An infinite doubly bridged ribbon of SnSe₂, with a cell of 7 bohr and model ions

The chain runs along x with period a = 7 bohr, and each cell holds Sn at (0, 0, 0) and Se at ±(1/2, 3.35, 0), given as (x/a, y, z) with y and z in bohr. The atoms are clamped model ions, with Z = 4, r_c = 1.1 for Sn, and Z = 6, r_c = 0.85 for Se. They repel as point charges, and attract an electron by −Z[erf(2r/r_c + 2) + erf(2r/r_c − 2)]/2r. Electrons, N = 16 per cell, move in all of three-dimensional space with kinetic energy p²/2 and repulsion 1/r (atomic units). Bound the ground-state energy per cell, e, in the limit of long periodic supercells.

Bounds are rounded outwards (lower ones down, upper ones up). Gaps and percentages come from the printed numbers.

From below. Replace the repulsion by erf(r/s)/r with s = 1.6, which is smaller and has a positive Fourier transform. Its energy then lies above its tangent at any reference charge (Onsager). Neutralize each ion by Gaussian clouds ∝ exp(−r²/w²), with the charges Sn 4 (w = 2.5); Se 6 (w = 1.7). The electrons become independent, and a cloud of charge q adds q erf(r/√(w² + s²))/r to its ion's potential, which makes it short-ranged:

r | 0.5 | 1 | 2 | 3 | 4
Sn | 1.0 | −0.13 | −0.66 | −0.20 | −0.057
Se | 1.4 | −1.4 | −0.68 | −0.14 | −0.023

The constants per cell are −N/(s√π) = −5.642 for the electrons' self-energy, −16.392 for the clouds', and 0.932 from the leftover repulsions Σqq′ erfc(d/√(w² + w′² + s²))/d between sites at distance d. They come from these pairs, at unrounded d:

pair | d | number per cell | energy
Sn–Se | 4.845 | 4 | 0.895
Se–Se | 6.700 | 1 | 0.006
Sn–Sn | 7.000 | 1 | 0.025
Se–Se | 7.000 | 2 | 0.006
others | – | – | 6×10⁻⁵

Neumann walls can only lower the levels, so cut space at a centred tube of cross-section 17 × 12. Outside it the potential exceeds −0.0035, so nothing there lies below the Fermi level, −0.139. Each screened ion's potential is negative from the walls on, so adding its mirror images lowers the potential inside and makes it periodic. Those bands are certified with 4511 cosine and plane waves, where a Schur complement for the others costs 0.0067, and on 18 k-points, where concavity in k costs 0.0050. With both allowances they sum to at least −5.095, and the occupied ones, with all but the farthest waves' part of that complement, are:

band | parity | near k = 0 | sampled range | electrons | energy
1 | even in y, even in z | −0.641 | −0.641 to −0.621 | 2 | −1.262
2 | odd in y, even in z | −0.616 | −0.616 to −0.602 | 2 | −1.218
3 | even in y, even in z | −0.320 | −0.368 to −0.320 | 2 | −0.681
4 | odd in y, even in z | −0.182 | −0.275 to −0.182 | 2 | −0.459
5 | even in y, even in z | −0.204 | −0.257 to −0.204 | 2 | −0.483
6 | even in y, odd in z | −0.197 | −0.197 to −0.160 | 2 | −0.359
7 | odd in y, even in z | −0.161 | −0.171 to −0.156 | 2 | −0.327
8 | odd in y, odd in z | −0.160 | −0.160 to −0.139 | 2 | −0.300
The energies total −5.089. Concavity, the farthest waves and rounding take off another 0.006.

From above. Take Bloch orbitals that vanish on the walls (3999 waves, periodic parts frozen around each of 6 k-points). Confining the electric field to the tube can only raise its energy (Thomson), which bounds the electrostatics by an Ewald sum over mirror images, whose cores only repel. The freezing damps exchange at separation r by no more than a factor 1 − (r/23)², and what lies beyond is negative and dropped.

trial state | kinetic | ions and Hartree ≤ | exchange ≤ | e ≤ | time
unpolarized | 7.204 | −24.520 | −4.497 | −21.81 | 5 s

The lower bound depends on the clouds as follows, each with its own s. The sums list the three constants in the order above, and gaps are relative to the trial state's exchange energy.

clouds | s | constants + bands | e ≥ | gap to −21.81, over 4.497 | time
points (w = 0) | 2.4 | −3.761 − 20.687 + 0.086 − 4.736 | −29.10 | 162% | 5 s
Sn 4 (w = 2.5); Se 6 (w = 1.7) | 1.6 | −5.642 − 16.392 + 0.932 − 5.095 | −26.20 | 98% | 5 s

At fixed clouds, s trades two losses, measured here in the best trial state: the dropped repulsion erfc(r/s)/r, mirror images included, and the energy of the density's fluctuations about its mean.

s | dropped repulsion | fluctuations | constants + bands | e ≥
0.72 | 0.391 | 8.38 | −12.538 − 18.688 + 0.560 − 1.179 | −31.85
1.1 | 0.920 | 4.39 | −8.206 − 17.802 + 0.679 − 2.172 | −27.51
1.6 | 1.93 | 2.30 | −5.642 − 16.392 + 0.932 − 5.095 | −26.20
2 | 2.95 | 1.51 | −4.514 − 15.212 + 1.227 − 8.156 | −26.66
2.4 | 4.10 | 1.05 | −3.761 − 14.070 + 1.617 − 11.457 | −27.68

The walls can also be moved in. The spreads are the electrons' uncertified rms y and z.

tube | potential outside ≥ | e ≥ (Neumann) | spread | e ≤ (Dirichlet) | spread
13 × 8 | −0.11 | −26.45 | 3.31, 1.38 | −21.47 | 3.15, 1.28
15 × 10 | −0.020 | −26.24 | 3.26, 1.37 | −21.75 | 3.21, 1.36
17 × 12 | −0.0035 | −26.20 | 3.24, 1.35 | −21.81 | 3.24, 1.39

So −26.20 ≤ e ≤ −21.81, a gap of 0.274 per electron. Per cell it is 98% of the trial exchange energy and 20% of the upper bound's size. Narrowing the tube to 13 × 8 costs 0.25 below and 0.34 above. At s = 1.6 the two losses make up 44.0% and 52.4% of the gap, and the band sum's allowances 0.3%, which leaves 3.3% for the rest.